Bounds on ground-state correlations in the t–J–V model on the star lattice at n = 1/2

Spin-½ electrons move on an infinite two-dimensional lattice with sites A, B, C, D, E and F in each cell, and the operators c are projected so that no site is doubly occupied. Each cell's bonds, with the far end's cell offset in brackets, are of two types:
  α (in triangles): A–B, A–C, B–C, D–E, D–F, E–F
  β (between triangles): A–D, E–B(1,0), F–C(0,1)
Each site has three bonds.

  H = Σ_bonds [−t T_ij + V n_i n_j + J(S_i·S_j − (1/4) n_i n_j)],

with T_ij = Σ_σ (c†_iσ c_jσ + h.c.), n_i = n_i↑ + n_i↓ and S_i the spin at i. Here t = 1, V = 0.5 and J = 1. There are n = 1/2 electrons per site, or 3 per cell, and e is the ground-state energy per site. What can be proved about ⟨S(A00)·S(B00)⟩ and ⟨T(A00,D00)⟩ and about other local means, in any ground state averaged over the translations and point symmetries of H? Sites are named by position, so B10 is site B of cell (1,0).

Bounds and proved ranges are rounded outwards (lower ends down, upper ends up), and a tiny safety margin can shift even round values. Percentages and ratios come from the printed numbers.

Averaging also over spin rotations changes none of the means bounded here. The state's expectation values (moments) have the given density, and obey four more kinds of constraint. Minimizing and maximizing a mean over all symmetric moments that do so is a semidefinite program, whose dual certifies the range.

Positivity: ⟨O†O⟩ ≥ 0 for every O on one bond, and for all linear combinations of the following. Operators are taken from windows: those of radius 0 to 4, counted in bonds, around the sites A00 D00 hold 2, 6, 10, 18 and 26 sites. The largest supplies c_i. That of radius 2 supplies S_i; n_i; c†_i c_j; c_i c_j; ñ_i c_j; S_i c_j; S_i S_j. Here a pair i, j is a bond; ñ_i = n_i − 2/3. Adjoints and all spin components are included. Positivity is also imposed for all O on the sites A00 D00 E00 F00 C01. These involve 722 moments and give e ≥ −0.9331.

Energy: a ground state lies below every trial state. Uncorrelated sites, filled at random, have energy 0.09375. A Fermi sea with one fixed spin direction on each site (a net spin of 0.25 per site) gives e ≤ −0.6014. Separate strips holding 17/18 of the bonds, in matrix-product states of bond dimension 120, give e ≤ −0.8591. So the moments' energy is held below −0.8591.

Stationarity: ⟨[H, O]⟩ = 0 for every number-conserving O. A search among O of low degree gave ten independent equations with no new moments, raising the bound to −0.9322.

Stability: the state is a ground state of H − μN for some chemical potential μ, so ⟨O†[H − μN, O]⟩ ≥ 0. This is imposed for linear combinations of one-site operators from the window of radius 2. Since μ is unknown, they have to conserve N. For Hermitian O it is the sum rule ⟨[O, [H, O]]⟩ ≥ 0:
  O = n(A00) gives 2⟨T(A00,B00)⟩ + ⟨T(A00,D00)⟩ ≥ 0;
  O = Sᶻ(A00) gives 0.5⟨T(A00,B00)⟩ − (4/3)⟨S(A00)·S(B00)⟩ + 0.25⟨T(A00,D00)⟩ − (2/3)⟨S(A00)·S(D00)⟩ ≥ 0.

The table has the proved ranges as constraints are added, and then as some are weakened again.
constraints | ⟨S(A00)·S(B00)⟩ | ⟨T(A00,D00)⟩ | seconds
single bonds and energy | −0.321 to 0.065 | −0.426 to 1.000 | <0.1
positivity and energy | −0.154 to −0.043 | 0.226 to 0.790 | 3
+ stationarity | −0.147 to −0.050 | 0.254 to 0.700 | 3
+ stability | −0.147 to −0.050 | 0.254 to 0.700 | 3
all four, with the mean-field ceiling −0.6014 | −0.185 to 0.059 | −0.001 to 0.934 | 3
no energy ceiling | −0.188 to 0.094 | −0.001 to 0.961 | 2
no energy ceiling and no stability | −0.188 to 0.126 | −0.960 to 0.961 | 2
For ⟨S(A00)·S(B00)⟩, stationarity narrows the range by 13%. With no ceiling it is 2.9 times as wide, and there stability cuts 10% of the range. For ⟨T(A00,D00)⟩, stationarity narrows the range by 21%. With no ceiling it is 2.2 times as wide, and there stability cuts 50% of the range.

With all constraints, the proved ranges are these, beside uncertified values.
mean | bonds apart | proved range | best trial state | mean field
⟨T(A00,D00)⟩ | 1 | 0.254 to 0.700 | 0.377 | 0.648
⟨T(A00,B00)⟩ | 1 | 0.445 to 0.652 | 0.608 | 0.417
⟨T(A00,E00)⟩ | 2 | 0.069 to 0.320 | 0.180 | −0.088
⟨S(A00)·S(B00)⟩ | 1 | −0.147 to −0.050 | −0.112 | 0.052
⟨S(A00)·S(D00)⟩ | 1 | −0.143 to 0.029 | −0.043 | 0.036
⟨S(A00)·S(E00)⟩ | 2 | −0.096 to 0.027 | −0.019 | 0.062
⟨n(A00) n(B00)⟩ | 1 | 0.166 to 0.238 | 0.180 | 0.207
⟨n(A00) n(D00)⟩ | 1 | 0.123 to 0.270 | 0.208 | 0.145
⟨n(A00) n(E00)⟩ | 2 | 0.195 to 0.285 | 0.243 | 0.248

The sign of the spin correlation is antiferromagnetic for ⟨S(A00)·S(B00)⟩, and left open for ⟨S(A00)·S(D00)⟩ and ⟨S(A00)·S(E00)⟩. The ranges exclude the mean-field value of ⟨T(A00,B00)⟩, ⟨T(A00,E00)⟩, ⟨S(A00)·S(B00)⟩, ⟨S(A00)·S(D00)⟩ and ⟨S(A00)·S(E00)⟩. The energy itself is known to 7.7% of the 0.9529 gained over the uncorrelated sites: −0.9322 ≤ e ≤ −0.8591.